The vertical singlet–triplet gap of fumaric acid, by partitioning

Fumaric acid, C₄H₄O₄, has the SMILES OC(=O)/C=C/C(=O)O, whose order numbers its heavy atoms. It is held planar, with these (y, z) in Å and their images under (y, z) → (−y, −z): O1 (−0.95, 2.80), C2 (0.07, 1.91), O3 (1.24, 2.25), C4 (−0.43, 0.51), H on O1 (−0.55, 3.69). The other hydrogens lie on the outer bisectors, with C–H = 1.09 Å. Ĥ is the Coulomb Hamiltonian of 10 π electrons (50 more are frozen) in 8 orbitals: π₁² π₂² π₃² π₄² π₅² of Hartree–Fock (RHF) in cc-pVDZ, and the 3 virtual π combinations closest to the STO-3G space. Its rounded integrals define a finite-basis problem, not the continuum one. Energies are in mEh, with totals counted from E(RHF) = −453.312 Eh. The Fock levels are π₁ −644 (23% each on O1 and O8), π₂ −636 (26% each on O1 and O8), π₃ −500 (24% each on O1 and O8), π₄ −492 (26% each on O3 and O7), π₅ −414 (39% each on C4 and C5), π₆ 122 (23% each on C4 and C5), π₇ 268 (32% each on C2 and C6) and π₈ 372 (27% each on C4 and C5). Percentages are uncertified weights of orbitals on atoms and, below, of vectors in excitations i → a of the RHF determinant (only the largest are listed). The active orbitals are then relaxed to minimize the mean energy of the two states below (CASSCF), and keep their names.

Bound G = E(triplet) − E(singlet) between the lowest states of each spin in these orbitals (labels in C₂h), from growing sets of perturbatively selected configurations. Bounds are rounded outwards. Widths are taken from the printed bounds; other table entries, intermediate steps and diagnostics use unrounded values.

As an exception, the bounds on G come from the printed bounds on the two energies. The Ritz bound U is rounded up.

Each set starts from the heaviest configuration in its spin's lowest state, as found by an untimed diagonalization. The kept configurations give a Ritz bound U, with residual r. Replacing Ĥ's block among the others by anything smaller gives a lower bound, as a small Schur complement. Two choices are a flat floor q, and a scaled diagonal U + κ(D − U), with D each configuration's mean energy. The best q and κ are found from that whole block, and proved by Cholesky factorizations. For small r, the scaled bound is usually about U − e₂/κ, where e₂ = Σr²/(D − U) is the second-order correction.

The singlet (600 ¹Ag states) starts from RHF's occupations. Its largest second-order terms are 8.25 (π₅² → π₆²), 6.08 (π₃ π₄ → π₆ π₇) and 4.26 (π₃ π₅ → π₆ π₈). With a residual norm of 274.18 and q = 244, the flat bound is 123.90 − √(120.10² + 274.18²) ≈ −175.5.
kept | ms | U | ‖r‖ | q | flat bound | e₂ | κ | scaled bound | state that limits κ
1 | 62 | 3.9 | 274 | 244 | −175.5 | 66.3 | 0.32 | −141.4 | 17% π₄ → π₆
6 | 60 | −15.1 | 260 | 275 | −175.6 | 54.7 | 0.40 | −131.5 | 18% π₄ → π₆
17 | 63 | −41.7 | 207 | 303 | −142.8 | 30.1 | 0.46 | −103.3 | 5.2% π₂ π₄ π₅ → π₆² π₇
50 | 56 | −66.4 | 146 | 532 | −111.3 | 13.1 | 0.49 | −98.4 | 5.1% π₄² π₅ → π₆² π₇
123 | 78 | −79.0 | 61.3 | 780 | −84.0 | 1.62 | 0.52 | −82.5 | 5.6% π₄² π₅ → π₆² π₇
271 | 120 | −80.72 | 25.6 | 1172 | −81.29 | 0.257 | 0.64 | −81.16 | 6.6% π₂ π₃² → π₆ π₇²
With 123 kept, the scaled bound is 1.5 under the uncertified −81.014, and the flat one 3.0. Plain U − e₂ is no bound: with 1 kept it gives −62.4, above that −81.014.

The triplet (768 ³Bu states) starts from π₅ → π₆. Left outside is a state that is 58% π₃ → π₆, too low for a useful κ. With a residual norm of 281.74 and q = 189, the flat bound is 188.05 − √(0.95² + 281.74²) ≈ −93.7.
kept | ms | U | ‖r‖ | q | flat bound | e₂ | κ | scaled bound | state that limits κ
1 | 81 | 187.2 | 282 | 189 | −93.7 | – | – | – | 58% π₃ → π₆
5 | 150 | 119.6 | 248 | 351 | −38.8 | 51.6 | 0.33 | 1.6 | 23% π₄ π₅ → π₆²
19 | 130 | 106.4 | 235 | 366 | −60.7 | 42.0 | 0.35 | −7.1 | 24% π₄ π₅ → π₆²
61 | 160 | 84.5 | 184 | 444 | −17.4 | 24.2 | 0.47 | 29.5 | 9.8% π₄ π₅ → π₆²
154 | 250 | 59.8 | 80.7 | 725 | 48.7 | 3.38 | 0.58 | 53.4 | 4.1% π₂ π₃ → π₇²
347 | 300 | 56.4 | 38.1 | 1028 | 54.7 | 0.625 | 0.65 | 55.3 | 5.8% π₁ π₄ π₅² → π₆² π₈²
With 154 kept, the scaled bound is 2.3 under the uncertified 55.685, and the flat one 7.0. Plain U − e₂ is no bound: with 5 kept it gives 68.0, above that 55.685. Ignoring the signs outside the kept 154, as Gershgorin's discs do, would cut κ from 0.58 to −0.57.

Factorizations show that no other symmetry of either spin in this space falls below its bound. Row by row, with the better lower bound, G lies in [−97.6, 328.6], [16.7, 251.1], [34.6, 209.7], [95.9, 182.9], [132.4, 142.3] and [136.02, 137.56]. The last is [3.701, 3.744] eV, with a width of 1.1% of the uncertified |G| = 136.7 mEh. In this space the singlet is lower, as row 2 is the first to show.

Varying C4–C5 (moving its two sides rigidly), with new orbitals and about 45% kept:
C4–C5 | singlet | energy | triplet | energy | G
1.20 Å | ¹Ag, 91% RHF's occupations | [−49.32, −48.92] | ³Bu, 72% π₅ → π₆ | [135.73, 136.60] | [184.65, 185.92]
1.33 Å | ¹Ag, 90% RHF's occupations | [−81.16, −80.72] | ³Bu, 77% π₅ → π₆ | [55.3, 56.4] | [136.02, 137.56]
1.50 Å | ¹Ag, 86% RHF's occupations | [−62.15, −61.67] | ³Bu, 82% π₅ → π₆ | [27.59, 28.52] | [89.26, 90.67]
1.60 Å | ¹Ag, 84% RHF's occupations | [−36.86, −36.33] | ³Bu, 84% π₅ → π₆ | [31.37, 32.25] | [67.70, 69.11]

So G falls at each step from 1.20 Å to 1.60 Å.